A waveguide of width 2 with two bulges

x | 0 | 4 | 8 | 9 | 15 | 16
ceiling | 2 | 4 | 3 | 1 | 3 | 2
floor | 0 | 0 | 0 | 0 | 0 | 0

Two hard walls run straight between these heights, and level beyond them. Bound the eigenvalues λₙ of −∇² below the continuum.

Bounds are rounded outwards (lower ones down, upper ones up), and all levels with the potential V are rounded down. Gaps and percentages come from the printed numbers.

The continuum's edge is π²/4 = 2.467401. A cross-section of width w costs at least V = π²/w², so the lowest level of −f″ + Vf is a lower bound. Trial states f(x) times the local transverse ground state instead see W = V + (π²(a² + ab + b²)/3 + (a − b)²/4)/w², where a and b are the floor's and ceiling's slopes. So every level of −f″ + Wf is an upper bound (Born–Huang).

x | w | a, b | Ww²
0 to 4 | 2 to 4 | 0, 1/2 | 13π²/12 + 1/16 = 10.75
4 to 8 | 4 to 3 | 0, −1/4 | 49π²/48 + 1/64 = 10.09
8 to 9 | 3 to 1 | 0, −2 | 7π²/3 + 1 = 24.03
9 to 15 | 1 to 3 | 0, 1/3 | 28π²/27 + 1/36 = 10.26
15 to 16 | 3 to 2 | 0, −1 | 4π²/3 + 1/4 = 13.41

At the energy edge − κ², the solution that decays on the left starts with f′/f = κ. By Sturm, a level lies lower exactly if f has a node or ends with f′/f < −κ. In unit steps, integrate with each step's least V at κ = 1.3, and with its largest W at κ = 1.1. The integration carries unrounded values.

to x | w there | least V | f′/f | largest W | f′/f
1 | 5/2 | 1.579 | 0.952 | 2.689 | 1.187
2 | 3 | 1.097 | 0.667 | 1.721 | 0.782
3 | 7/2 | 0.806 | 0.418 | 1.195 | 0.399
4 | 4 | 0.617 | 0.172 | 0.878 | −0.025
5 | 15/4 | 0.617 | 0.002 | 0.718 | −0.711
6 | 7/2 | 0.702 | −0.075 | 0.824 | −7.4
7 | 13/4 | 0.806 | −0.051 | 0.955 | node
8 | 3 | 0.934 | 0.103 | 1.121 | –
9 | 1 | 1.097 | 0.359 | 24.029 | –
10 | 4/3 | 5.552 | 2.146 | 10.263 | –
11 | 5/3 | 3.553 | 1.681 | 5.773 | –
12 | 2 | 2.467 | 1.325 | 3.695 | –
13 | 7/3 | 1.813 | 1.053 | 2.566 | –
14 | 8/3 | 1.388 | 0.831 | 1.885 | –
15 | 3 | 1.097 | 0.639 | 1.443 | –
16 | 2 | 1.097 | 0.588 | 3.352 | –

The first ends above −1.3 with no node, so no level is below 0.7774. The second has a node, so λ₁ ≤ 1.258. These and finer steps give these levels, where with V only the first is a bound:

step | levels with V | with W
1 | 0.8359, 1.285, 1.552, 1.806, 2.3815, 2.4082 | 1.050, 1.711, 2.292, 2.4250
1/4 | 0.8867, 1.388, 1.701, 1.962 | 0.9703, 1.560, 1.992, 2.216
1/32 | 0.9039, 1.421, 1.756, 2.013 | 0.9512, 1.524, 1.923, 2.165

Cutting off a lead 1.5 widths down with a Robin wall of coefficient κ leaves a tail that costs at least its threshold minus κ². So λₙ is at least the smaller of that and the cut region's n-th level, which finite elements bound by Lehmann–Goerisch. The same functions, with tails that decay at the rate κ, give upper bounds. Binding is the edge minus the upper bound.

n | κ | lower | upper | binding/edge | gap/binding
1 | 1.236 | 0.938314 | 0.938315 | 62.0% | 6.5×10⁻⁵%
2 | 0.9817 | 1.50337 | 1.50338 | 39.1% | 0.0010%
3 | 0.7791 | 1.86015 | 1.86017 | 24.6% | 0.0033%
4 | 0.5966 | 2.11135 | 2.11136 | 14.4% | 0.0028%

Neumann cuts at x = 0 and 16 leave level 5 at or above 2.743, so exactly four levels lie below the edge. Of the binding energies of the first four, in steps of 1/32, V gives 102%, 109%, 117% and 128%, and W gives 99%, 98%, 90% and 85%.